The magnetization curve of a spin-½ Heisenberg strip with three sites, one heptagon and one octagon per cell

Each cell n ∈ ℤ has spins aₙ, bₙ and cₙ of length ½ (ħ = 1), and

H = H₀ − h Sᶻ_total, with H₀ = Σₙ [−1.5 aₙ·aₙ₊₁ + aₙ·bₙ₊₁ + cₙ·aₙ₊₂ + bₙ·cₙ₊₁].

Bound M, the ground state's Sᶻ per cell, for h ≥ 0.

Bounds on energies, M and h are rounded outwards (lower ones down, upper ones up). Widths come from the printed bounds.

Let e(h) be the ground-state energy per cell. At h = 1.8, the translates of

K = −1.5 a₂·a₃ + a₂·b₃ + c₁·a₃ + b₁·c₂ − 0.9 aᶻ₂ − 0.9 aᶻ₃ − bᶻ₁ − 0.05 bᶻ₂ − 0.75 bᶻ₃ − 0.75 cᶻ₁ − 1.05 cᶻ₂

add up to H. The lowest sectors of K begin at −2.389 for total Sᶻ = −½ (35 states), −2.439 for ½ (35), −2.481 for 3/2 (21) and −(80 + √409)/40 ≈ −2.506 for 5/2 (7). So e(1.8) ≥ −2.506.

Below, L ≤ e comes in the same way from clusters of up to ten spins, with the best added operator that cancels between translates. These are separate certificates, which are not printed, and L(1.8) = −2.361 improves on the bound from K. A matrix-product state with ⟨H₀⟩ ≤ ε and magnetization m (both rounded safely) gives e ≤ U = ε − hm, rounded up. Reversing all spins shows that M ≥ 0 for h > 0. A ground state at h is a trial state at h′, so (h′ − h)M ≤ U(h) − L(h′), and the best h′ on each side gives the last column. A cluster certificate proves M = 1.5 for h > 1.896.

h | ε | m | U | L | proved M
0 | −1.4325 | 0 | −1.4325 | −1.756 | within ±0.49
0.2 | −1.423 | 0.1036 | −1.4437 | −1.76 | 0 to 0.56
0.4 | −1.3864 | 0.2238 | −1.4759 | −1.775 | 0 to 0.63
0.6 | −1.2468 | 0.4999 | −1.5467 | −1.801 | 0 to 0.68
0.8 | −1.2467 | 0.5 | −1.6467 | −1.847 | 0 to 0.72
1 | −1.2462 | 0.5005 | −1.7467 | −1.924 | 0 to 0.77
1.2 | −1.2462 | 0.5005 | −1.8468 | −2.019 | 0.08 to 0.86
1.4 | −1.2451 | 0.5014 | −1.947 | −2.118 | 0.18 to 1.04
1.6 | −0.5899 | 0.9519 | −2.1129 | −2.22 | 0.33 to 1.25
1.8 | −0.0864 | 1.2502 | −2.3367 | −2.361 | 0.58 to 1.45
2 | 0.375 | 1.5 | −2.625 | −2.625 | 1.5

The trial states stay at m ≈ 1/2 (1/3 of saturation) from h = 0.6 to 0.8, but with U − L up to 0.2543 there, M is held only loosely. The trial state at h = 0.6 has, averaged over n, ⟨aᶻₙ⟩ = 0.427, ⟨bᶻₙ⟩ = 0.035, ⟨cᶻₙ⟩ = 0.038, ⟨aₙ·aₙ₊₁⟩ = 0.219, ⟨aₙ·bₙ₊₁⟩ = −0.125, ⟨cₙ·aₙ₊₂⟩ = −0.123 and ⟨bₙ·cₙ₊₁⟩ = −0.670.

At h = 0.8, the rows 0 and 1.8 give (−1.756 + 1.6467)/0.8 ≤ M ≤ (−1.6467 + 2.361)/1. That interval depends on the cluster (a run of sites in the order a₁, b₁, c₁, a₂, …) as follows. The row b₁…b₃ beats the −2.506 of K on the same cluster, because K has only simple weights and no other added operator.

best of up to three clusters of each length, by the sum of both L | L(0) | L(1.8) | M(0.8) | width, as a part of saturation | time
b₁…b₃ | −2.312 | −2.386 | 0 to 0.74 | 49% | 0.2 s
a₁…b₃ | −2.311 | −2.379 | 0 to 0.74 | 49% | 0.4 s
c₁…b₄ | −1.862 | −2.368 | 0 to 0.73 | 49% | 1 s
first table (up to 10 spins) | −1.756 | −2.361 | 0 to 0.72 | 48% | 9 s

The rounded table can't prove an exactly flat plateau, but it limits how wide one can be. A state of magnetization M has ⟨H₀⟩ ≥ L + hM for every row of the first table. To be a ground state it must lie at or below every trial energy, which is possible only between the fields listed here for chosen values of M.

M | ⟨H₀⟩ ≥ | lowest h | highest h
0 | −1.756 | 0 | (−1.2462 + 1.756)/0.5005 ≤ 1.02
1/2 | −1.418 | (−1.418 + 1.4325)/0.5 ≥ 0.02 | (−0.0864 + 1.418)/(1.2502 − 0.5) ≤ 1.78
1 | −0.561 | (−0.561 + 1.2451)/(1 − 0.5014) ≥ 1.37 | (0.375 + 0.561)/(1.5 − 1) ≤ 1.88